Bottom of the lowest band, from local energies, in a hexagonal lattice with space group P3

A particle in the infinite continuum has H = −∇² + V, where

V = −0.6 C₁ + 0.2 C₂ − 0.3 C₃
C₁ = cos z
C₂ = sin(x + z) − sin(y − z) − sin(x − y − z)
C₃ = sin(2x − y) − sin(x − 2y) − sin(x + y)

The coordinates are the phases bᵢ·r of the cell's reciprocal basis, so ∇² = ∂x² + ∂x∂y + ∂y² + 0.5∂z², with energies in units of ħ²b₁²/2m. Reciprocal vectors G = (h, j, l) have integer entries, and |G|² = h² + hj + j² + 0.5l². Bound the least energy E₀, which is measured from V's mean.

Bounds are rounded outwards (lower ones down, upper ones up). Percentages come from the printed numbers.

Term by term V ≥ −(0.6×1 + 0.2×3 + 0.3×3) = −2.1, and subdividing the cell proves V ≥ v = −1.42. To improve on E₀ ≥ −1.42, write H = (∇ + ∇S)†·(∇ + ∇S) + ε, with S real and periodic. Here ε = V + ∇²S − |∇S|² is the local energy of exp(−S). The first term is nonnegative and annihilates exp(−S), so min ε ≤ E₀ ≤ max ε (Barta).

Build S from C₁, C₂ and C₃. Each symmetrized wave C below has −∇²C = tC, so its coefficient in ∇Cᵢ·∇Cⱼ is that in CᵢCⱼ times (tᵢ + tⱼ − t)/2.

wave | t | size at most
C₁ | 0.5 | 1
C₂ | 1.5 | 3
C₃ | 3 | 3
C₄ = sin x − sin y − sin(x − y) | 1 | 3
C₅ = cos 2z | 2 | 1
C₆ = cos(2x − y) + cos(x − 2y) + cos(x + y) | 3 | 3
C₇ = sin(x + 2z) − sin(y − 2z) − sin(x − y − 2z) | 3 | 3
C₈ = cos(x − 2z) + cos(y + 2z) + cos(x − y + 2z) | 3 | 3
C₉ = sin(2x − y + z) − sin(x − 2y − z) − sin(x + y − z) | 3.5 | 3
C₁₀ = sin(2x − y − z) − sin(x − 2y + z) − sin(x + y + z) | 3.5 | 3
C₁₁ = cos(2x + 2z) + cos(2y − 2z) + cos(2x − 2y − 2z) | 6 | 3
C₁₂ = cos(3x − y + z) + cos(2x − 3y − z) + cos(x + 2y − z) | 7.5 | 3
C₁₃ = cos(3x − 2y − z) + cos(2x + y + z) + cos(x − 3y + z) | 7.5 | 3
C₁₄ = cos 3x + cos 3y + cos(3x − 3y) | 9 | 3
C₁₅ = cos(4x − 2y) + cos(2x − 4y) + cos(2x + 2y) | 12 | 3

C₁² = 1/2 + (1/2) C₅, so |∇C₁|² = 1/4 − (1/4) C₅
C₁C₂ = (1/2) C₄ + (1/2) C₇, so ∇C₁·∇C₂ = (1/4) C₄ − (1/4) C₇
C₁C₃ = (1/2) C₉ + (1/2) C₁₀, so ∇C₁·∇C₃ = 0
C₂² = 3/2 + C₆ − C₈ − (1/2) C₁₁, so |∇C₂|² = 9/4 + (3/4) C₁₁
C₂C₃ = −(1/2) C₁₂ + (1/2) C₁₃, so ∇C₂·∇C₃ = (3/4) C₁₂ − (3/4) C₁₃
C₃² = 3/2 − C₆ + C₁₄ − (1/2) C₁₅, so |∇C₃|² = 9/2 − (3/2) C₆ − (3/2) C₁₄ + (3/2) C₁₅

For S = s₁C₁ + s₂C₂ + s₃C₃, ε has mean −0.25 s₁² − 2.25 s₂² − 4.5 s₃², and its terms include C₁ times −0.6 − 0.5 s₁, C₂ times 0.2 − 1.5 s₂ and C₃ times −0.3 − 3 s₃.

The coefficients −1.2, 2/15 and −0.1 would make ∇²S cancel V. Tuned for a term-by-term estimate, S = −0.1 C₁ + 0.13 C₂ − 0.1 C₃ gives
ε = −0.085525 − 0.55 C₁ + 0.005 C₂ + 0.0065 C₄ + 0.0025 C₅ + 0.015 C₆ − 0.0065 C₇ − 0.012675 C₁₁ + 0.0195 C₁₂ − 0.0195 C₁₃ + 0.015 C₁₄ − 0.015 C₁₅.
The waves add up to at most 0.8966 in size, so E₀ ≥ −0.983.

Tuned for the true minimum, S = −0.58 C₁ + 0.1 C₂ − 0.087 C₃ gives
ε = −0.1406605 − 0.31 C₁ + 0.05 C₂ − 0.039 C₃ + 0.029 C₄ + 0.0841 C₅ + 0.0113535 C₆ − 0.029 C₇ − 0.0075 C₁₁ + 0.01305 C₁₂ − 0.01305 C₁₃ + 0.0113535 C₁₄ − 0.0113535 C₁₅.
Subdivision proves −0.506 ≤ ε ≤ 0.45 everywhere.

Since min ε is concave in S, it can be maximized numerically, and then proved by subdivision. The listed waves join S in order of their terms' sizes in the last ε above. The shortfall is measured from the upper end of −0.3394 ≤ E₀ ≤ −0.3393, which Ritz's method and a Schur complement give in 431 fully symmetric functions (the ground state is positive, so it has that symmetry).

waves in S | rounded coefficients of C₁, C₂, C₃ | E₀ ≥ | relative shortfall | time
C₁, C₂ and C₃ | −0.58, 0.10, −0.086 | −0.506 | 49% | 53 ms
+ C₄, C₇ | −0.65, 0.11, −0.087 | −0.471 | 39% | 0.2 s
+ C₅, C₁₂, C₁₃ | −0.83, 0.091, −0.087 | −0.440 | 30% | 0.3 s
+ C₆, C₈, C₉, C₁₀, C₁₁, C₁₄, C₁₅ | −0.79, 0.12, −0.095 | −0.385 | 13% | 4.0 s
+ 15 more from the previous row's ε | −0.89, 0.11, −0.097 | −0.362 | 6.7% | 1.1 s

The dual of the first row minimizes the energy over densities subject only to the uncertainty relation ⟨−∇²⟩ ≥ (1/16) ⟨C₁⟩²/⟨1/4 − (1/4) C₅⟩ and those for other mixtures of C₁, C₂ and C₃. These means are uncertified:

mean of | relaxed density | ground state
C₁ | 0.70 | 0.66
C₂ | −0.71 | −0.41
C₃ | 0.57 | 0.28
−∇² | 0.23 | 0.22

Second-order perturbation theory gives −0.6²×(1/2)/0.5 − 0.2²×(3/2)/1.5 − 0.3²×(3/2)/3 ≈ −0.4450, which is provably too low, by about 31% of |E₀|.